Consistent marginals for a spin-½ Heisenberg strip with four sites and one triangle per cell

Each cell n ∈ ℤ has spins aₙ, bₙ, cₙ and dₙ of length ½ (ħ = 1), and

H = Σₙ [aₙ·bₙ + bₙ·cₙ + aₙ·cₙ + bₙ·dₙ + dₙ·bₙ₊₁].

Bound the ground-state energy per cell, e, by requiring a cluster's density matrix to look translation invariant.

Gaps and percentages come from the printed, rounded numbers.

On the consecutive sites a₁, b₁, c₁, d₁, a₂, b₂ (written a₁…b₂), sharing each term equally among its copies gives

K = (1/2) (a₁·b₁ + a₂·b₂) + b₁·c₁ + a₁·c₁ + b₁·d₁ + d₁·b₂,

whose translates add up to H. The sectors of K begin at −2.085 for total spin 0 (5 multiplets), −1.789 for 1 (9), −0.649 for 2 (5) and 1.25 for 3 (1). The lowest is a root of 256λ⁴ + 768λ³ + 288λ² − 496λ − 163. So e ≥ −2.085 (bounds are verified and rounded outwards). Averaged over translations, the true state has the same reduced density matrix (marginal) on a₁b₁ and a₂b₂, and minimizing ⟨K⟩ under that condition raises the bound to −1.75. To see what matters, each row below requires one more operator to have the same mean on all its copies in the cluster. Each was picked for its gain and simplicity, from up to 13 tried at that step.

operator | copies' means in the previous optimal density matrix | e ≥ | part of the full gain so far
aₙ·bₙ | 0.16, −0.60 | −1.75 | 100%

The multipliers of these conditions add terms that cancel between translates. Rounded, they give the certificate

K′ = a₁·b₁ + b₁·c₁ + a₁·c₁ + b₁·d₁ + d₁·b₂.

The cluster also holds a₂, which this operator leaves free but the sectors count. The sectors of K′ begin at −1.75 for total spin 0, −1.75 for 1, −0.835 for 2 and 1.25 for 3. So e ≥ −1.75.

Matrix-product states of bond dimension χ give e ≤ −1.294 (χ = 2), −1.605 (χ = 4), −1.632 (χ = 8), −1.635 (χ = 16) and −1.636 (χ = 32). The best product state found has −0.875, so the correlation energy is about 0.761. The table's three lower bounds impose no condition, equal means for the terms of H, and equal marginals. The gap from the third to −1.636 is given relative to the correlation energy.

best cluster tried of each length | states | no condition | terms of H | marginals | gap | time
d₁…d₂ | 32 | −1.75 | −1.75 | −1.75 | 15% | 0.03 s
a₁…b₂ | 64 | −2.085 | −1.75 | −1.75 | 15% | 0.04 s
a₁…c₂ | 128 | −1.75 | −1.75 | −1.75 | 15% | 0.05 s
a₁…d₂ | 256 | −1.75 | −1.75 | −1.75 | 15% | 0.07 s
b₁…b₃ | 512 | −2.169 | −1.685 | −1.685 | 6.4% | 0.07 s
a₁…b₃ | 1024 | −1.911 | −1.685 | −1.685 | 6.4% | 0.2 s
a₁…c₃ | 2048 | −1.714 | −1.685 | −1.685 | 6.4% | 0.6 s
a₁…d₃ | 4096 | −1.705 | −1.685 | −1.685 | 6.4% | 3 s

Hence −1.685 ≤ e ≤ −1.636. The lower bound comes from the marginals on b₁…b₃, by a separate certificate that is not printed. On a₁…d₃, operators outside H add nothing to the digits of −1.685.

uncertified mean | optimum on 6 spins | on 12 | trial state
aₙ·bₙ | 0.000 | 0.000 | 0.000
bₙ·cₙ | 0.000 | 0.000 | 0.000
aₙ·cₙ | −0.750 | −0.750 | −0.750
bₙ·dₙ | −0.500 | −0.467 | −0.413
dₙ·bₙ₊₁ | −0.500 | −0.467 | −0.473